The critical coupling of a confined well in three dimensions

(a) A particle in three dimensions is kept in r < 1, with ∂ψ/∂n = −ψ at r = 1. It has H = p² − λv, with ħ = 1 and v = 1 + 2r². Enclose the coupling λ₁ above which it has a negative level.
(b) Enclose the coupling λ₁ above which it has a negative level with angular momentum ℓ = 1. The rest is as in (a).

Bounds are rounded outwards (lower ones down, upper ones up), and β is rounded up. Gaps and percentages come from the rounded numbers as printed.

(a) The lowest state f is radial. Here ∇²f = f″ + 2f′/r, with weight r². The wall sets f′(1) = −f(1). Let G invert f ↦ −∇²f; here Grⁿ = (n + 3 − rⁿ⁺²)/((n + 2)(n + 3)). Then 1/λ₁ is the top eigenvalue of the positive Birman–Schwinger operator K = Gv. The trace of K is (Gv)(0) = 1/2 + 1/2 = 1, so λ₁ ≥ 1.

For f > 0 and g = Kf, −∇²g = vf, so Barta's inequality and the Rayleigh quotient of g give inf f/g ≤ λ₁ ≤ ∫vfg/∫vg². Integrals use ∫rⁿ = 1/(n + 3) with the weight.

With f = 1, vf = 1 + 2r² and g = (1/30)h, where h = 30 − 5r² − 3r⁴.
  (30 − 5r² − 3r⁴)(f/g − 1) = 5r² + 3r⁴ ≥ 0
  ∫vfh = 10 + 11 − 13/7 − 2/3 = 388/21
  ∫vh² = 300 + 300 − 755/7 − 280/9 + 69/11 + 18/13 = 4222420/9009
So λ₁ ≥ 1 and λ₁ ≤ 30·(388/21)/(4222420/9009) < 1.18263.

By the trace, K's other eigenvalues are at most 1 − 211121/249678 ≤ 0.16 = β. This f has ∫vf² = 1/3 + 2/5 = 11/15, and Temple's inequality for K gives λ₁ ≥ (∫vfg − β∫vf²)/(∫vg² − β∫vfg) = (194/315 − 0.16·(11/15))/(211121/405405 − 0.16·(194/315)) > 1.18074.

So 1.18074 ≤ λ₁ ≤ 1.18263, a gap of 0.16% of λ₁ itself. Numerically (uncertified) λ₁ ≈ 1.181957. On the same scale the lower bounds 1.00000, 1.00000 and 1.18074 miss it by 15%, 15% and 0.10%, and the upper by 0.057%.

(b) Writing ψ = rYf(r), with Y a spherical harmonic, makes f a radial function in 5 dimensions, with ∇²f = f″ + 4f′/r and weight r⁴. The wall sets f′(1) = −2f(1). Let G invert f ↦ −∇²f; here Grⁿ = ((n + 4)/2 − rⁿ⁺²)/((n + 2)(n + 5)). The trace of K is (Gv)(0) = 1/5 + 3/14 = 29/70, so λ₁ ≥ 70/29 > 2.413.

Integrals use ∫rⁿ = 1/(n + 5) with the weight.

With f = 1, vf = 1 + 2r² and g = (1/70)h, where h = 29 − 7r² − 5r⁴.
  (29 − 7r² − 5r⁴)(f/g − 12/5) = 2/5 + 84r²/5 + 12r⁴ ≥ 0
  ∫vfh = 29/5 + 51/7 − 19/9 − 10/11 = 34877/3465
  ∫vh² = 841/5 + 1276/7 − 117 − 412/11 + 165/13 + 10/3 = 3184033/15015
So λ₁ ≥ 12/5 = 2.4 and λ₁ ≤ 70·(34877/3465)/(3184033/15015) < 3.323.

By the trace, K's other eigenvalues are at most 29/70 − 9552099/31738070 ≤ 0.12 = β. This f has ∫vf² = 1/5 + 2/7 = 17/35, and Temple's inequality for K gives λ₁ ≥ (∫vfg − β∫vf²)/(∫vg² − β∫vfg) = (34877/242550 − 0.12·(17/35))/(3184033/73573500 − 0.12·(34877/242550)) > 3.285.

So 3.285 ≤ λ₁ ≤ 3.323, a gap of 1.1% of λ₁ itself. Numerically (uncertified) λ₁ ≈ 3.3143. On the same scale the lower bounds 2.413, 2.400 and 3.285 miss it by 27%, 28% and 0.88%, and the upper by 0.26%.